A ladder of bounds on the lowest ¹A′, ³A′ and ³A″ levels of He₂H³⁺ (isosceles triangle with apex angle 30°, R = 1.25 bohr)

Two electrons move in the continuum around fixed nuclei: He(1) and H are each a distance R from He(2), at an angle of 30°, where R = 1.25. In atomic units Ĥ = h₁ + h₂ + 1/r₁₂, with h = −∇²/2 − 2/r_He(1) − 2/r_He(2) − 1/r_H. Energies omit the nuclear repulsion, 2/0.647 + 2/1.25 + 4/1.25 ≈ 7.891. The point group is Cs, with He(1) at (0.55, 0, 0), He(2) at (−0.67, −0.29, 0) and H at (0.24, 0.57, 0). In each of the sectors ¹A′ (totally symmetric), ³A′ and ³A″ (transforming like z), the levels are E₀ ≤ E₁ ≤ …, with each multiplet counted once. Enclose E₀.

Bounds are rounded outwards (lower ones and ρ down, upper ones up). Percentage gaps come from the printed numbers.

The simplest bound unites the centres. With the hydrogen-like g_A = −∇²/2 − 5/r_A, h = (2/5)g_He(1) + (2/5)g_He(2) + (1/5)g_H, so dropping the repulsion and filling each g's shells gives at least −25 for singlets (1s²) and −15.625 for triplets (1s 2s). The states of h below −0.58 are counted by the eigenvalues above 1 of its Birman–Schwinger kernel. Expanding that in 1950 Sturmians, with a bound on the rest, shows that eigenvalue number 31 is at most 0.966, so there are only 30: 20×a′ + 10×a″. Gaussian orbitals |i⟩ approximate those, and 5×a′ + 2×a″ more allow for correlation. Bounds on their residuals prove h ≥ Σ eᵢ|i⟩⟨i| − 0.58(1 − P), where P projects on all 37. These are the main ones used below, with their radius about the centre of charge, their mean inverse distance from each kind of centre (which shows where they sit) and their e:

orbital | √⟨r²⟩ | ⟨1/r_He(1)⟩ | ⟨1/r_He(2)⟩ | ⟨1/r_H⟩ | e
1a′ | 0.802 | 1.90 | 1.19 | 1.49 | −5.280
2a′ | 1.06 | 1.23 | 1.85 | 0.99 | −3.768
3a′ | 1.35 | 0.97 | 0.76 | 1.12 | −2.578
1a″ | 1.47 | 0.83 | 0.75 | 0.80 | −2.361
4a′ | 2.1 | 0.71 | 0.57 | 0.65 | −1.934
5a′ | 2.0 | 0.68 | 0.71 | 0.64 | −1.565
2a″ | 2.2 | 0.55 | 0.57 | 0.54 | −1.404
3a″ | 2.5 | 0.49 | 0.47 | 0.49 | −1.283
4a″ | 3.2 | 0.42 | 0.40 | 0.41 | −1.155

¹A′ has 25·26/2 (a′⊗a′) + 12·13/2 (a″⊗a″) = 403 configurations. ³A′ has 25·24/2 (a′⊗a′) + 12·11/2 (a″⊗a″) = 366 configurations. ³A″ has 25·12 (a′⊗a″) = 300 configurations. Without repulsion a configuration has its bare energy, the sum of its e. A state with an electron outside P is only known to lie above −5.280 − 0.58 = −5.860, a ceiling on every bound from these orbitals. Bazley's projection restores part of the repulsion: by Cauchy–Schwarz, 1/r₁₂ is at least the operator that is (Q r₁₂ Q)⁻¹ on a set Q of configurations and 0 elsewhere, so that replacement lowers every level.

Alone in Q, a configuration is lifted by 1/⟨r₁₂⟩, which is less than its true ⟨1/r₁₂⟩, while the others stay at their bare energies. The lowest few are:

sector | configuration | bare | ⟨r₁₂⟩ | bare + 1/⟨r₁₂⟩ | ⟨1/r₁₂⟩
¹A′ | (1a′)² | −5.280 − 5.280 = −10.560 | 1.006 | −9.57 | 1.31
¹A′ | 1a′ 2a′ | −5.280 − 3.768 = −9.048 | 1.030 | −8.08 | 1.33
¹A′ | 1a′ 3a′ | −5.280 − 2.578 = −7.858 | 1.315 | −7.10 | 1.01
¹A′ | (2a′)² | −3.768 − 3.768 = −7.536 | 1.262 | −6.74 | 1.14
³A′ | 1a′ 2a′ | −5.280 − 3.768 = −9.048 | 1.476 | −8.37 | 0.768
³A′ | 1a′ 3a′ | −5.280 − 2.578 = −7.858 | 1.549 | −7.21 | 0.755
³A′ | 1a′ 4a′ | −5.280 − 1.934 = −7.214 | 2.059 | −6.73 | 0.566
³A′ | 1a′ 5a′ | −5.280 − 1.565 = −6.845 | 1.970 | −6.34 | 0.608
³A″ | 1a′ 1a″ | −5.280 − 2.361 = −7.641 | 1.635 | −7.03 | 0.715
³A″ | 1a′ 2a″ | −5.280 − 1.404 = −6.684 | 2.230 | −6.24 | 0.532
³A″ | 1a′ 3a″ | −5.280 − 1.283 = −6.563 | 2.429 | −6.15 | 0.481
³A″ | 1a′ 4a″ | −5.280 − 1.155 = −6.435 | 3.126 | −6.12 | 0.395

With Q made of all configurations of the lowest orbitals (22 s in all), each sector's first two levels are bounded as follows:

orbitals | size of Q in ¹A′ | E₀ ≥ | E₁ ≥ | size of Q in ³A′ | E₀ ≥ | E₁ ≥ | size of Q in ³A″ | E₀ ≥ | E₁ ≥
1 | 1 | −9.567 | −9.048 | 0 | −9.048 | −7.858 | 0 | −7.641 | −6.684
2 | 3 | −9.534 | −8.046 | 1 | −8.371 | −7.858 | 0 | −7.641 | −6.684
3 | 6 | −9.526 | −8.045 | 3 | −8.371 | −7.214 | 0 | −7.641 | −6.684
4 | 7 | −9.521 | −8.045 | 3 | −8.371 | −7.214 | 3 | −7.029 | −6.684
6 | 16 | −9.498 | −8.035 | 10 | −8.355 | −7.202 | 5 | −7.022 | −6.684
9 | 31 | −9.494 | −8.006 | 22 | −8.347 | −7.196 | 14 | −7.017 | −6.563
13 | 55 | −9.490 | −8.005 | 42 | −8.347 | −7.184 | 36 | −7.002 | −6.232
30 | 265 | −9.479 | −7.993 | 235 | −8.340 | −7.176 | 200 | −6.995 | −6.221
33 | 319 | −9.472 | −7.963 | 286 | −8.329 | −7.173 | 242 | −6.992 | −6.211
37 | 403 | −9.416 | −7.906 | 366 | −8.309 | −7.153 | 300 | −6.974 | −6.210

For a normalized ψ of K symmetrized correlated Gaussians, λ = ⟨Ĥ⟩ is an upper bound and r = (Ĥ − λ)ψ is the residual. If λ < ρ ≤ E₁, then (Ĥ − E₀)(Ĥ − ρ) ≥ 0, which gives Temple's E₀ ≥ λ − ‖r‖²/(ρ − λ). Even with half its kinetic energy, h is certified to stay above −7.5. So with T the electrons' kinetic energy and any s > 0, Ĥ + c ≥ (T + s)/2 for c = 15 + s/2. Dividing the product by Ĥ + c discounts the residual's short wavelengths, and gives the weighted bound E₀ ≥ λ − μ(ρ + c)/(ρ − λ) for a certified μ ≥ 2⟨r|(T + s)⁻¹|r⟩. Both norms are rounded up far enough to cover the rounding of λ.

¹A′ has ρ = −7.906, s = 2 and c = 16:

K | λ | ‖r‖² | μ | Temple's bound | weighted bound | seconds
4 | −9.223 | 9.23 | 0.261 | −16.24 | −10.828 | 0.2
8 | −9.305 | 6.37 | 0.0979 | −13.86 | −9.872 | 0.4
16 | −9.335 | 4.30 | 0.0287 | −12.35 | −9.498 | 0.8
32 | −9.3446 | 2.50 | 0.00617 | −11.09 | −9.3794 | 1.6
64 | −9.34673 | 0.970 | 0.000884 | −10.020 | −9.35170 | 3.9
128 | −9.347013 | 0.373 | 0.000101 | −9.606 | −9.347581 | 11
256 | −9.3470457 | 0.163 | 1.10×10⁻⁵ | −9.461 | −9.3471075 | 49

In the last row ρ − λ = 1.4410457, so the weighted bound subtracts 1.10×10⁻⁵·8.094/1.4410457 ≤ 0.0000618.

³A′ has ρ = −7.153, s = 2 and c = 16:

K | λ | ‖r‖² | μ | Temple's bound | weighted bound | seconds
4 | −8.146 | 11.4 | 0.273 | −19.7 | −10.579 | 0.2
8 | −8.241 | 7.12 | 0.0846 | −14.79 | −8.929 | 0.4
16 | −8.272 | 4.07 | 0.0249 | −11.91 | −8.469 | 0.9
32 | −8.2812 | 2.38 | 0.00498 | −10.40 | −8.3203 | 1.9
64 | −8.28296 | 0.957 | 0.000733 | −9.130 | −8.28870 | 5.2
128 | −8.283203 | 0.371 | 8.35×10⁻⁵ | −8.612 | −8.283857 | 13
256 | −8.2832298 | 0.171 | 1.24×10⁻⁵ | −8.435 | −8.2833269 | 43

In the last row ρ − λ = 1.1302298, so the weighted bound subtracts 1.24×10⁻⁵·8.847/1.1302298 ≤ 0.0000971.

³A″ has ρ = −6.21, s = 5 and c = 17.5:

K | λ | ‖r‖² | μ | Temple's bound | weighted bound | seconds
4 | −6.869 | 4.87 | 0.129 | −14.26 | −9.080 | 0.2
8 | −6.927 | 3.17 | 0.0391 | −11.35 | −7.543 | 0.4
16 | −6.946 | 1.80 | 0.0124 | −9.40 | −7.137 | 1
32 | −6.9526 | 1.11 | 0.00241 | −8.45 | −6.9893 | 2.3
64 | −6.95368 | 0.642 | 0.000583 | −7.817 | −6.96254 | 5.9
128 | −6.95388 | 0.256 | 0.000132 | −7.299 | −6.95589 | 18
256 | −6.953935 | 0.118 | 3.24×10⁻⁵ | −7.113 | −6.954427 | 63

In the last row ρ − λ = 0.743935, so the weighted bound subtracts 3.24×10⁻⁵·11.29/0.743935 ≤ 0.000492.

Here are the lower bounds together. In brackets is each one's gap to the best upper bound, relative to the ionization energy (the ion's ground energy, from a separate trial function, less this level's upper bound: −5.273 + 9.347 = 4.074 for ¹A′, −5.273 + 8.283 = 3.010 for ³A′, −5.273 + 6.953 = 1.680 for ³A″).

method | ¹A′ | ³A′ | ³A″
united centres | −25 (384%) | −15.625 (244%) | −15.625 (516%)
bare | −10.560 (30%) | −9.048 (25%) | −7.641 (41%)
Bazley, one configuration | −9.567 (5.4%) | −8.371 (2.9%) | −7.030 (4.5%)
Bazley, 37 orbitals | −9.416 (1.7%) | −8.309 (0.86%) | −6.974 (1.2%)
Temple | −9.461 (2.8%) | −8.435 (5.0%) | −7.113 (9.5%)
weighted | −9.3471075 (0.0015%) | −8.2833269 (0.0032%) | −6.954427 (0.029%)
E₀ ∈ | [−9.3471075, −9.3470457] | [−8.2833269, −8.2832298] | [−6.954427, −6.953935]

³A′ − ¹A′ is in [1.0637188, 1.0638777], and the first row whose bound on ³A′ proves that order is "bare". ³A″ − ¹A′ is in [2.3926187, 2.3931725], and the first row whose bound on ³A″ proves that order is "bare". Adding at least 7.890 for the centres puts ¹A′ above −1.458, at least 2.542 above separated ground-state He⁺ + He⁺ + H⁺ (−2 − 2 = −4). Adding at least 7.890 for the centres puts ³A′ above −0.394, at least 3.606 above separated ground-state He⁺ + He⁺ + H⁺. The lowest triplet is ³A′, as the same methods give ³A″ ≥ −6.954427. The last trial functions have these means, which are not bounds (Σ runs over the electrons, and equivalent centres are averaged):

state | kinetic energy | r₁₂ | 1/r₁₂ | Σ1/r_He(1) | Σ1/r_He(2) | Σ1/r_H
¹A′ | 4.281 | 1.16 | 1.095 | 3.438 | 2.526 | 2.795
³A′ | 5.484 | 1.55 | 0.730 | 3.057 | 2.974 | 2.434
³A″ | 3.594 | 1.81 | 0.644 | 2.603 | 1.895 | 2.196